Lehmann's bounds on three ¹Σ⁺ levels of HeH₅⁵⁺ (line, R = 2 bohr)

Two electrons move in the continuum around fixed nuclei: H(1), He, H(2), H(3), H(4) and H(5) lie on a line in that order, with spacing R, where R = 2. In atomic units Ĥ = h₁ + h₂ + 1/r₁₂, with h = −∇²/2 − 1/r_H(1) − 2/r_He − 1/r_H(2) − 1/r_H(3) − 1/r_H(4) − 1/r_H(5). Energies omit the nuclear repulsion, 3·1/2 + 2·2/2 + 3·1/4 + 2/4 + 2·1/6 + 2/6 + 1/8 + 2/8 + 1/10 ≈ 5.892. The point group is C∞v, of whose rotations about the z axis only multiples of 45° are used to sort the states. In the sector ¹Σ⁺ (totally symmetric), the levels are E₀ ≤ E₁ ≤ …, with each multiplet counted once. Enclose the lowest few together.

Energy bounds are rounded outwards (lower ones and ρ down, upper ones up), and certified gaps are rounded up. Heights above E₀ and their percentages come from the printed bounds.

The states of h below −1.02 are counted by the eigenvalues above 1 of its Birman–Schwinger kernel. Expanding that in 1710 Sturmians, with a bound on the rest, shows that eigenvalue number 26 is at most 0.995, so there are only 25: 11×σ + 5×π + 2×δ. Gaussian orbitals |i⟩ approximate those, and 2×π + 5×σ more allow for correlation. Bounds on their residuals prove h ≥ Σ eᵢ|i⟩⟨i| − 1.02(1 − P), where P projects on all 34. These are the main ones used below, with their radius about the centre of charge, their mean inverse distance from each kind of centre (which shows where they sit) and their e:

orbital | √⟨r²⟩ | ⟨1/r_H(1)⟩ | ⟨1/r_He⟩ | ⟨1/r_H(2)⟩ | ⟨1/r_H(3)⟩ | ⟨1/r_H(4)⟩ | ⟨1/r_H(5)⟩ | e
1σ | 2.67 | 0.50 | 1.99 | 0.52 | 0.25 | 0.17 | 0.13 | −3.567
2σ | 1.71 | 0.25 | 0.45 | 0.98 | 0.72 | 0.34 | 0.20 | −2.569
3σ | 2.93 | 0.24 | 0.33 | 0.53 | 0.68 | 0.72 | 0.33 | −2.281
4σ | 4.16 | 0.85 | 0.52 | 0.32 | 0.30 | 0.36 | 0.24 | −2.046
5σ | 3.8 | 0.37 | 0.39 | 0.42 | 0.57 | 0.53 | 0.46 | −1.913
6σ | 4.2 | 0.21 | 0.35 | 0.36 | 0.35 | 0.41 | 0.57 | −1.551

Without repulsion a configuration has its bare energy, the sum of its e. A state with an electron outside P is only known to lie above −3.567 − 1.02 = −4.587, a ceiling on every bound from these orbitals. Bazley's projection restores part of the repulsion: by Cauchy–Schwarz, 1/r₁₂ is at least the operator that is (Q r₁₂ Q)⁻¹ on a set Q of configurations and 0 elsewhere, so that replacement lowers every level.

Alone in Q, a configuration is lifted by 1/⟨r₁₂⟩, which is less than its true ⟨1/r₁₂⟩, while the others stay at their bare energies. The lowest few are:

sector | configuration | bare | ⟨r₁₂⟩ | bare + 1/⟨r₁₂⟩ | ⟨1/r₁₂⟩
¹Σ⁺ | (1σ)² | −3.567 − 3.567 = −7.134 | 1.109 | −6.23 | 1.24
¹Σ⁺ | 1σ 2σ | −3.567 − 2.569 = −6.136 | 2.874 | −5.79 | 0.469
¹Σ⁺ | 1σ 3σ | −3.567 − 2.281 = −5.848 | 4.337 | −5.62 | 0.345
¹Σ⁺ | 1σ 4σ | −3.567 − 2.046 = −5.613 | 3.152 | −5.30 | 0.512
¹Σ⁺ | 1σ 5σ | −3.567 − 1.913 = −5.480 | 4.610 | −5.26 | 0.367
¹Σ⁺ | (2σ)² | −2.569 − 2.569 = −5.138 | 2.140 | −4.67 | 0.650
¹Σ⁺ | 1σ 6σ | −3.567 − 1.551 = −5.118 | 4.989 | −4.92 | 0.333

That projection supplies a ρ ≤ Eₙ. Take the lowest n Ritz functions ψ of K correlated Gaussians, with upper bounds λ and residuals r = (Ĥ − λ)ψ. If their matrix of (Ĥ − x)(Ĥ − ρ) has k negative eigenvalues, then at least k levels lie between x and ρ, so Eₙ₋ₖ > x. That is Lehmann's bound. Even with half its kinetic energy, h is certified to stay above −7.5. So with T the electrons' kinetic energy and any s > 0, Ĥ + c ≥ (T + s)/2 for c = 15 + s/2. Dividing the product by Ĥ + c gives a weighted bound, in which (ρ + c)μ takes the place of ‖r‖² when x is near λ, for a certified μ ≥ 2⟨r|(T + s)⁻¹|r⟩. For comparison, "one by one" estimates the gap from applying that to single functions from the top down, each taking as its ρ the better of the result for the level above and Bazley's bound on it.

¹Σ⁺ has 16·17/2 (σ⊗σ) + 7·8/2 (π⊗π) + 2·3/2 (δ⊗δ) = 167 configurations. With Q made from the lowest orbitals:

orbitals | size of Q | E₀ ≥ | E₁ ≥ | E₂ ≥ | E₃ ≥
1 | 1 | −6.233 | −6.136 | −5.848 | −5.613
2 | 3 | −6.230 | −5.848 | −5.772 | −5.613
3 | 6 | −6.228 | −5.785 | −5.613 | −5.534
4 | 10 | −6.219 | −5.784 | −5.541 | −5.480
7 | 16 | −6.205 | −5.783 | −5.534 | −5.276
11 | 31 | −6.197 | −5.782 | −5.532 | −5.263
17 | 52 | −6.192 | −5.780 | −5.529 | −5.253
25 | 84 | −6.184 | −5.780 | −5.528 | −5.252
29 | 115 | −6.176 | −5.778 | −5.526 | −5.249
34 | 167 | −6.135 | −5.775 | −5.521 | −5.244

Take n = 3, ρ = −5.244, s = 5 and c = 17.5. In brackets is each Ritz value's gap to its weighted lower bound, with both rounded outwards:

K | λ₀ | λ₁ | λ₂ | seconds
12 | −5.996 (3.302) | −5.680 (1.883) | −5.406 (1.646) | 0.6
24 | −6.034 (1.504) | −5.721 (0.908) | −5.456 (0.929) | 1.4
48 | −6.044 (0.107) | −5.742 (0.390) | −5.481 (0.498) | 3.2
96 | −6.047 (0.021) | −5.746 (0.048) | −5.487 (0.139) | 9.0
192 | −6.0481 (0.0032) | −5.7476 (0.0058) | −5.488 (0.020) | 35
384 | −6.04821 (0.00031) | −5.74779 (0.00064) | −5.4888 (0.0022) | 140

At K = 384, the certified gaps compare with the estimates from the matrix's diagonal alone:

level | ‖r‖²/(ρ − λ) | unweighted gap | μ(ρ + c)/(ρ − λ) | weighted gap | one by one
E₀ | 0.194/0.80421 ≈ 0.24 | 0.27 | 1.94×10⁻⁵·12.256/0.80421 ≈ 0.00030 | 0.00031 | 0.00076
E₁ | 0.152/0.50379 ≈ 0.30 | 0.44 | 2.61×10⁻⁵·12.256/0.50379 ≈ 0.00063 | 0.00064 | 0.0012
E₂ | 0.173/0.2448 ≈ 0.71 | 0.56 | 4.37×10⁻⁵·12.256/0.2448 ≈ 0.0022 | 0.0022 | 0.0022

level | leading configurations (uncertified) | best enclosure | height above E₀
E₀ | (1σ)² 85%, 1σ 2σ 9% | [−6.04852, −6.04821] | —
E₁ | 1σ 2σ 61%, 1σ 3σ 31% | [−5.74843, −5.74779] | [0.29978, 0.30073] (±0.16%)
E₂ | 1σ 3σ 48%, 1σ 2σ 19% | [−5.4910, −5.4888] | [0.55721, 0.55972] (±0.22%)